Uncertainty principles compared for a Coulomb-plus-quadratic potential in three dimensions

(a) A particle in three dimensions has H = −∇² + V with V = r²/4 − 4/r (ħ²/2m = 1). E₀ is its lowest energy. Find which inequalities for the kinetic energy T bound E₀, and how well.
(b) E₀ is its lowest energy with angular momentum ℓ = 1. The rest is as in (a).

Bounds are rounded outwards (lower ones down, upper ones up). Gaps and percentages come from the rounded numbers as printed.

(a) The ground state has no node, so work among radial states. Here ∇²ψ = ψ″ + 2ψ′/r, with weight r².

The radial field r^q has divergence (q + 2)r^(q − 1), so Cauchy–Schwarz gives 4T⟨r^(2q)⟩ ≥ (q + 2)²⟨r^(q − 1)⟩². The power means ⟨r^k⟩^(1/k) grow with k.

Hardy, q = −1. T ≥ (1/4)⟨1/r²⟩, so H ≥ U = r²/4 − 4/r + 1/(4r²), and
  r²(U + 16) = r⁴/4 + 16r² − 4r + 1/4 = 16(r − 1/8)² + r⁴/4 ≥ 0
gives E₀ ≥ −16.

Coulomb, q = 0. With s = 1/⟨1/r⟩, T ≥ 1/s², while ⟨r²⟩ ≥ s² and ⟨1/r⟩ = 1/s. So ⟨H⟩ ≥ F = s²/4 − 4/s + 1/s², and
  s²(F + 4) = s⁴/4 + 4s² − 4s + 1 = 4(s − 1/2)² + s⁴/4 ≥ 0
gives E₀ ≥ −4.

Heisenberg, q = 1. With s = √⟨r²⟩, T ≥ 9/(4s²). But ⟨1/r⟩ ≥ 1/s points the wrong way for −4/r, so the minimum of s²/4 − 4/s + 9/(4s²), about −1.500, is not shown to be a bound. Numerically it lies above E₀.

Sharing T. A share α holds off the attraction, as αT − 4⟨1/r⟩ ≥ −4/α by q = 0, and the rest uses q = 1, with s = √⟨r²⟩ and T ≥ 9/(4s²). The best share is near 0.97. For α = 24/25 the rest is at least F = s²/4 + 9/(100s²), and
  s²(F − 3/10) = s⁴/4 − 3s²/10 + 9/100 = (1/4)(s² − 3/5)² ≥ 0
gives E₀ ≥ −25/6 + 3/10 = −58/15 > −3.867.

Upper bound. The mean energy of any trial state is at least E₀. The state ψ = e^(−ar) has ⟨rⁿ⁺¹⟩/⟨rⁿ⟩ = (n + 3)/(2a), and kinetic energy a². So ⟨H⟩ = a² + 3/(4a²) − 4a, which has a minimum near a = 2.08, and a = 17/8 gives E₀ ≤ 289/64 + 48/289 − 17/2 < −3.818.

A more flexible state does better. Take ψ = (1 + 3r/5)φ with φ = e^(−5r/2), so that ψ′/φ = −3r/2 − 19/10. Averaging over the normalized φ², ⟨rⁿ⁺¹⟩/⟨rⁿ⟩ = (n + 3)/5, so ⟨1/r⟩ = 5/2, ⟨r⟩ = 3/5, ⟨r²⟩ = 12/25, ⟨r³⟩ = 12/25 and ⟨r⁴⟩ = 72/125. Then
  norm = ⟨9r²/25 + 6r/5 + 1⟩ = 108/625 + 18/25 + 1 = 1183/625
  kinetic = ⟨9r²/4 + 57r/10 + 361/100⟩ = 27/25 + 171/50 + 361/100 = 811/100
  potential = ⟨9r⁴/100 + 3r³/10 + r²/4 − 36r/25 − 24/5 − 4/r⟩ = 162/3125 + 18/125 + 3/25 − 108/125 − 24/5 − 10 = −47963/3125
and E₀ ≤ (811/100 − 47963/3125)/(1183/625) < −3.824.

So −3.867 ≤ E₀ ≤ −3.824, a gap of 1.0% of the kinetic energy (4.32). Numerically (uncertified) E₀ ≈ −3.8248. On the same scale the lower bounds −16.000, −4.000 and −3.867 miss it by 282%, 4.1% and 0.98%, and the upper bounds −3.818 and −3.824 by 0.16% and 0.019%.

(b) Writing ψ = rYf(r), with Y a spherical harmonic, makes f a radial function in 5 dimensions, with ∇²f = f″ + 4f′/r and weight r⁴.

The radial field r^q has divergence (q + 4)r^(q − 1), so Cauchy–Schwarz gives 4T⟨r^(2q)⟩ ≥ (q + 4)²⟨r^(q − 1)⟩².

Hardy, q = −1. T ≥ (9/4)⟨1/r²⟩, so H ≥ U = r²/4 − 4/r + 9/(4r²), and
  r²(U + 3/2) = r⁴/4 + 3r²/2 − 4r + 9/4 = (r − 1)²(r²/4 + r/2 + 9/4) ≥ 0
gives E₀ ≥ −3/2 = −1.5.

Coulomb, q = 0. With s = 1/⟨1/r⟩, T ≥ 4/s², while ⟨r²⟩ ≥ s² and ⟨1/r⟩ = 1/s. So ⟨H⟩ ≥ F = s²/4 − 4/s + 4/s², and
  s²(F + 1/3) = s⁴/4 + s²/3 − 4s + 4 = (1/4)(s² − 2)² + (4/3)(s − 3/2)² ≥ 0
gives E₀ ≥ −1/3 > −0.334.

Heisenberg, q = 1. With s = √⟨r²⟩, T ≥ 25/(4s²). But ⟨1/r⟩ ≥ 1/s points the wrong way for −4/r, so the minimum of s²/4 − 4/s + 25/(4s²), about 0.5168, is not shown to be a bound. Numerically it lies above E₀.

Sharing T. A share α holds off the attraction, as αT − 4⟨1/r⟩ ≥ −1/α by q = 0, and the rest uses q = 1, with s = √⟨r²⟩ and T ≥ 25/(4s²). The best share is near 0.68. For α = 2/3 the rest is at least F = s²/4 + 25/(12s²), and
  s²(F − 23/16) = s⁴/4 − 23s²/16 + 25/12 = (1/4)(s² − 23/8)² + 13/768 ≥ 0
gives E₀ ≥ −3/2 + 23/16 = −1/16 > −0.063.

Upper bound. The state f = e^(−ar) has ⟨rⁿ⁺¹⟩/⟨rⁿ⟩ = (n + 5)/(2a), and kinetic energy a². So ⟨H⟩ = a² + 15/(8a²) − 2a, which has a minimum near a = 1.53, and a = 3/2 gives E₀ ≤ 9/4 + 5/6 − 3 = 1/12 < 0.084.

A more flexible state does better. Take f = (1 + 2r)φ with φ = e^(−2r), so that f′/φ = −4r. Averaging over the normalized φ², ⟨rⁿ⁺¹⟩/⟨rⁿ⟩ = (n + 5)/4, so ⟨1/r⟩ = 1, ⟨r⟩ = 5/4, ⟨r²⟩ = 15/8, ⟨r³⟩ = 105/32 and ⟨r⁴⟩ = 105/16. Then
  norm = ⟨4r² + 4r + 1⟩ = 15/2 + 5 + 1 = 27/2
  kinetic = ⟨16r²⟩ = 30
  potential = ⟨r⁴ + r³ + r²/4 − 16r − 16 − 4/r⟩ = 105/16 + 105/32 + 15/32 − 20 − 16 − 4 = −475/16
and E₀ ≤ (30 − 475/16)/(27/2) = 5/216 < 0.024.

So −0.063 ≤ E₀ ≤ 0.024, a gap of 3.9% of the kinetic energy (2.21). Numerically (uncertified) E₀ ≈ 0.0094. On the same scale the lower bounds −1.500, −0.334 and −0.063 miss it by 68%, 16% and 3.3%, and the upper bounds 0.084 and 0.024 by 3.4% and 0.66%.